Cutting planes from counting electrons and coupling spins: 6 electrons in 6 orbitals of Fe(CH₃)₂

Fe(CH₃)₂, linear at the metal. Its heavy atoms lie along y. Bond lengths in Å: Fe–C2, Fe–C6 1.99. We keep 6 electrons in 6 localized ROHF/def2-SVP orbitals of the quintet, and freeze the other 38. Filled in the mean field: 1 = σ(Fe–C2). Half filled: 2 = dxy(Fe), 3 = dyz(Fe), 4 = d(Fe), 5 = dxz(Fe). Empty: 6 = σ*(C2–Fe–C6).

H = Σ h_pq E_pq + ½ Σ (pq|rs)(E_pq E_rs − δ_qr E_ps), where E_pq = a_p†a_q + b_p†b_q, and a and b annihilate up and down electrons. Our bounds are for this finite model, defined by these rounded integrals, with h_pq = h_qp, (pq|rs) = (qp|rs) = (rs|pq) and all others zero. All energies are in millihartree.
h11 = −2414, h22 = −3825, h33 = −3825, h44 = −3670, h55 = −3733, h66 = −1697, h13 = 2, h14 = 306, h16 = 93, h36 = −3, h46 = −405
(11|11) = 549, (11|22) = 362, (11|33) = 362, (11|44) = 354, (11|55) = 347, (11|66) = 306, (22|22) = 928, (22|33) = 856, (22|44) = 827, (22|55) = 853, (22|66) = 361, (33|33) = 928, (33|44) = 827, (33|55) = 853, (33|66) = 361, (44|44) = 826, (44|55) = 796, (44|66) = 355, (55|55) = 922, (55|66) = 359, (66|66) = 283
(12|12) = 5, (13|13) = 5, (14|14) = 14, (15|15) = 2, (16|16) = 52, (23|23) = 36, (24|24) = 24, (25|25) = 36, (26|26) = 5, (34|34) = 24, (35|35) = 36, (36|36) = 5, (45|45) = 38, (46|46) = 37, (56|56) = 7
(11|14) = −11, (11|16) = 85, (11|46) = 29, (22|13) = −1, (22|14) = −76, (22|16) = −48, (22|26) = −1, (22|36) = 1, (22|46) = 128, (33|13) = −1, (33|14) = −76, (33|16) = −48, (33|26) = −1, (33|36) = 1, (33|46) = 128, (44|13) = −1, (44|14) = −76, (44|16) = −47, (44|36) = 1, (44|46) = 126, (55|13) = −1, (55|14) = −67, (55|16) = −50, (55|36) = 1, (55|46) = 117, (66|14) = −14, (66|16) = 8, (66|46) = 25
(12|24) = −4, (12|26) = −4, (12|35) = 4, (13|25) = 4, (13|34) = −4, (13|36) = −4, (14|16) = 8, (14|46) = −20, (15|23) = −1, (15|45) = −3, (15|56) = −3, (16|46) = −4, (23|45) = 18, (23|56) = 4, (24|26) = 5, (24|35) = −9, (25|34) = −9, (25|36) = −3, (26|35) = −3, (34|36) = 5, (45|56) = 8

How far can a lower bound on the energy E of the lowest quintet be raised by linear inequalities that can be derived by hand, with no new matrix conditions? The variational 2-RDM (two-electron reduced density matrix) lower bound, or bootstrap, is a semidefinite program. Its unknowns are the one- and two-body moments (expectation values), and it minimizes ⟨H⟩ under conditions that the true state meets. The moments that it finds, the minimizer, need not be those of any state. They can be taken real, and averaged over spin rotations. For an open shell, averaging over rotations makes the program smaller but the bound weaker. We start with the sum rules ⟨N⟩ = 6, ⟨E_pq N⟩ = 6⟨E_pq⟩ and ⟨S²⟩ = 6, and with ⟨O†O⟩ ≥ 0 for every O that removes two electrons (the P condition), adds two (Q) or moves one (G). At each step we try several further conditions, and keep the cheapest that gains at least two thirds as much as the best.

For orbital 1, say, α1 = a1†a1, β1 = b1†b1, α1′ = 1 − α1, n1 = E11, m1 = 2 − n1, q1 = n1 − 1, S1 is its spin, and z1, s1 and d1 project on zero, single and double occupation. A configuration lists the number of electrons in each orbital. The upper bound comes from a truncated configuration-interaction (CI) trial state, here CI in the configurations 211110, 111111, 011112 and 111210, at −11694.635. Its main configurations, with their weights rounded down, are 211110 99.2%, 111111 0.51%, 011112 0.22%, 111210 0.03%. We build several such states with the help of full CI, which is affordable here, and pick one with a small error. Full CI also guides the search, by showing how much is left to gain. Numbers are computed in floating point unless they are called proved. Proved bounds are rounded outwards. Unproved energies and gains can be off by 1 in their last digit, as we round them so that they add up. Working uses the printed numbers, an expectation value given without working uses the unrounded moments, and a 0 may be a small number rounded.

Step 1. P, Q and G give −11695.631, which leaves a gap of 0.996. We show a few of the moments, rounded, in units of 10⁻⁵. We mostly pick ones that differ a lot from the trial state's, or that a test below depends on.
moment | meaning | trial state | minimizer
d6 | σ*(C2–Fe–C6) doubly occupied | 223 | 549
s4 | d(Fe) singly occupied | 99962 | 99745
z1 | σ(Fe–C2) empty | 223 | 312
m1n6 | holes in σ(Fe–C2) times electrons in σ*(C2–Fe–C6) | 1412 | 2106
q4n6 | excess electrons in d(Fe) times electrons in σ*(C2–Fe–C6) | 0 | −94
E61 | an electron from σ(Fe–C2) to σ*(C2–Fe–C6) | −1396 | −1589
E64² | a pair from d(Fe) to σ*(C2–Fe–C6) | 0 | −374
Against the trial state, the minimizer changes the terms of H that move no electrons by +2.13. Among the others, it saves most on moving an electron from σ(Fe–C2) to σ*(C2–Fe–C6) (−1.46), then a pair from σ(Fe–C2) to σ*(C2–Fe–C6) (−0.53), then an electron from d(Fe) to σ*(C2–Fe–C6) (−0.45).

To find the numbered tests, we scan thousands of simple inequalities at the minimizer, and pick a few that it breaks, favouring short ones with a large estimated gain.

(1) X = α1′ + β1′ − α6 takes integer values, so X(X − 1) ≥ 0.
⟨½X(X − 1)⟩ = ⟨α6 + α1′β1′ − α1′α6 − β1′α6⟩ = 633 + 312 − 501 − 551 = −107, which is impossible. The trial state gives 0.

(2) An orbital that is empty or doubly occupied acts as a spin ½ (Anderson's pseudospin), which adding a pair flips. W = ¼[(n4 − 1)(n6 − 1) − (E46² + E64²)] is a product of the pseudospins of d(Fe) and σ*(C2–Fe–C6). It is ¼ or −¾ if neither is singly occupied, and otherwise 0. So W ≤ ¼(1 − s4).
⟨¼(1 − s4) − W⟩ = ⟨¼ + ¼ q4 − ¼ s4 − ¼ q4n6 + ½ E64²⟩ = 25000 + ¼(166) − ¼(99745) − ¼(−94) + ½(−374) ≈ −58, which is impossible. The trial state gives 19.1. Mixing in 58/77.1 ≈ 75% of the trial state would repair it, so alone it can close at most that much of the gap.

(3) The spin of σ(Fe–C2) can couple to σ*(C2–Fe–C6) only while that holds one electron, and S1·S6 is −¾ in a singlet and ¼ in a triplet. So S1·S6 ≤ ¼ s6.
⟨¼ s6 − S1·S6⟩ = ¼(168) − 75 = −33, which is impossible. The trial state gives 10.8. So alone it can close at most 33/43.8 ≈ 75% of the gap.

A condition's cost is its number of Lagrange multipliers: one for an equation or inequality, and r(r + 1)/2 for each spin block with r rows, which makes 2034 for P, Q and G. Its gain is the rise in the bound when we add it and solve again.
condition | cost | gain
(1) alone | 1 | 0.140
(2) alone | 1 | 0.018
(3) alone | 1 | 0.027
(1), (2) and (3) | 3 | 0.145
(1) for every choice of orbitals | 30 | 0.151
(2) for every choice of orbitals | 30 | 0.032
(3) for every choice of orbitals | 30 | 0.041
We keep (1) alone, and the gap falls to 0.856.

Step 2. The unit is now 10⁻⁴.
moment | meaning | trial state | minimizer
s4 | d(Fe) singly occupied | 9996 | 9974
m1n6 | holes in σ(Fe–C2) times electrons in σ*(C2–Fe–C6) | 141 | 205
S1·S4 | spin correlation of σ(Fe–C2) and d(Fe) | −25 | −51
S5·S6 | spin correlation of dxz(Fe) and σ*(C2–Fe–C6) | 4 | 16
E61 | an electron from σ(Fe–C2) to σ*(C2–Fe–C6) | −140 | −173

(4) X = α4 + α6 − α1′ takes integer values, so X(X − 1) ≥ 0.
⟨½X(X − 1)⟩ = ⟨α1′ − α1′α4 − α1′α6 + α4α6⟩ = 63 − 50 − 50 + 20 = −17, which is impossible. The trial state gives 3.9. So alone it can close at most 17/20.9 ≈ 81% of the gap.

(5) Let T = S2 + S5, the spin of dxy(Fe) and dxz(Fe), and R = S − T. They must couple to spin 2, so T·S = ½(S² + T² − R²) is 0 if T² = 0, and otherwise has these ranges: T² = ¾, −1 to 3/2; T² = 2, −2 to 3. So 3 + 6 T² − 5 T·S ≥ 0.
⟨T²⟩ = ⟨¾ s2 + ¾ s5 + 2 S2·S5⟩ = ¾(9998) + ¾(9999) + 2(2500) ≈ 19998
⟨T·R⟩ = ⟨S1·S2 + S2·S3 + S2·S4 + S2·S6 + S1·S5 + S3·S5 + S4·S5 + S5·S6⟩ = 8 + 2499 + 2495 + 16 + 9 + 2500 + 2495 + 16 = 10038
With T·S = T² + T·R, ⟨3 + 6 T² − 5 T·S⟩ = ⟨3 + T² − 5 T·R⟩ = 30000 + 19998 − 5(10038) = −192, which is impossible. The trial state gives 38. So alone it can close at most 192/230 ≈ 83% of the gap.

(6) While dxz(Fe) holds one electron, the other orbitals have spin 3/2 or 5/2, to make 2 in all. Then S5·S = ½(S² + S5² − (S − S5)²) is 3/2 or −1. So S5·S ≤ (3/2) s5.
⟨S5·S⟩ = ⟨¾ s5 + S1·S5 + S2·S5 + S3·S5 + S4·S5 + S5·S6⟩ = ¾(9999) + 9 + 2500 + 2500 + 2495 + 16 ≈ 15019
⟨(3/2) s5 − S5·S⟩ = (3/2)(9999) − 15019 = −20.5, which is impossible. The trial state gives 3.5. So alone it can close at most 20.5/24 ≈ 85% of the gap.

A triangle inequality says that the probabilities of an occupation pattern on three spin orbitals and of its opposite have a nonnegative sum.
condition | cost | gain
(4) alone | 1 | 0.119
(5) alone | 1 | 0.046
(6) alone | 1 | 0.013
(4), (5) and (6) | 3 | 0.119
(6) for every choice of orbitals | 6 | 0.133
(5) for every choice of orbitals | 15 | 0.138
(4) for every choice of orbitals | 20 | 0.119
(3) for every choice of orbitals | 30 | 0.025
(2) for every choice of orbitals | 30 | 0.011
all triangle inequalities | 440 | 0.128
We keep (4) alone, and the gap falls to 0.737.

Step 3.
moment | meaning | trial state | minimizer
m1q5 | holes in σ(Fe–C2) times excess electrons in dxz(Fe) | 0 | −10
q5n6 | excess electrons in dxz(Fe) times electrons in σ*(C2–Fe–C6) | 0 | −10
S1·S2 | spin correlation of σ(Fe–C2) and dxy(Fe) | −2 | 9
S1·S5 | spin correlation of σ(Fe–C2) and dxz(Fe) | −2 | −37
E61 | an electron from σ(Fe–C2) to σ*(C2–Fe–C6) | −140 | −169

(7) While dxy(Fe) holds one electron, the other orbitals have spin 3/2 or 5/2, to make 2 in all. Then S2·S = ½(S² + S2² − (S − S2)²) is 3/2 or −1. So S2·S ≤ (3/2) s2.
⟨S2·S⟩ = ⟨¾ s2 + S1·S2 + S2·S3 + S2·S4 + S2·S5 + S2·S6⟩ = ¾(9999) + 9 + 2500 + 2496 + 2500 + 13 ≈ 15017
⟨(3/2) s2 − S2·S⟩ = (3/2)(9999) − 15017 = −18.5, which is impossible. The trial state gives 4.1. So alone it can close at most 18.5/22.6 ≈ 82% of the gap.

(8) X = α1′ + α5 + β5 − 1 takes integer values, so X(X − 1) ≥ 0.
⟨½X(X − 1)⟩ = ⟨1 − α1′ − α5 − β5 + α1′α5 + α1′β5 + α5β5⟩ = 10000 − 63 − 5000 − 5000 + 42 + 17 + 0 = −4, which is impossible. The trial state gives 0.

(9) W = ¼[(n5 − 1)(n6 − 1) − (E56² + E65²)] is a product of the pseudospins of dxz(Fe) and σ*(C2–Fe–C6). It is ¼ or −¾ if neither is singly occupied, and otherwise 0. So W ≥ −¾(1 − s5).
⟨¾(1 − s5) + W⟩ = ⟨¾ − ¼ q5 − ¾ s5 + ¼ q5n6 − ½ E65²⟩ = 7500 − ¼(0) − ¾(9999) + ¼(−10) − ½(2) = −2.75, which is impossible. The trial state gives 0.

condition | cost | gain
(7) alone | 1 | 0.002
(8) alone | 1 | 0.004
(9) alone | 1 | 0.002
(7), (8) and (9) | 3 | 0.008
(7) for every choice of orbitals | 6 | 0.015
(6) for every choice of orbitals | 6 | 0.015
(5) for every choice of orbitals | 15 | 0.019
(8) for every choice of orbitals | 30 | 0.004
(9) for every choice of orbitals | 30 | 0.002
The last addition has cut the gain of (6) for every choice of orbitals from 0.133 to 0.015. We keep (7) for every choice of orbitals, and the gap falls to 0.722.

In one more step we solve with 9 conditions, but the one that we would keep narrows the gap by under 1%. We stop without it.

Erdahl's T1 condition is ⟨O†O + OO†⟩ ≥ 0 for any sum O of products of three annihilators. The three-body terms cancel. T2 is like T1, but for products of a creator followed by two annihilators. T2′ extends T2 by letting each of its two squares add its own single annihilators, on any of the same orbitals, to O.
These three additions cost 8, and close 28% of the gap. Leaving out each addition in turn would lose 0.152, 0.001 and 0.015. For comparison, P, Q and G would leave 0.249 with all of T1 at a cost of 2695, or 0.126 with all of T2′ at a cost of 30201. On top of all of T2′, our inequalities would add next to nothing.

For the member of the multiplet with Sz = S, which S₊ annihilates, instead of the average over rotations, P, Q and G alone would cost 5772 and leave an energy gap of 0.122.

For the conditions that we kept, the Lagrange multipliers write H as a constant plus terms with nonnegative expectation values (a sum-of-squares certificate, too long to print). Rounding them and the trial state, checking in exact arithmetic and rounding the result outwards proves −11695.358 ≤ E ≤ −11694.635.
Evaluating the certificate in the trial state shows where the remaining gap is, rounded so as to add up: 0.116 in P, 0.066 in Q, 0.492 in G, 0.012 in (4) and 0.036 in (7) for every choice of orbitals. The other condition has under 0.001. Full CI gives −11694.757, so 0.122 of the gap is the trial state's own error.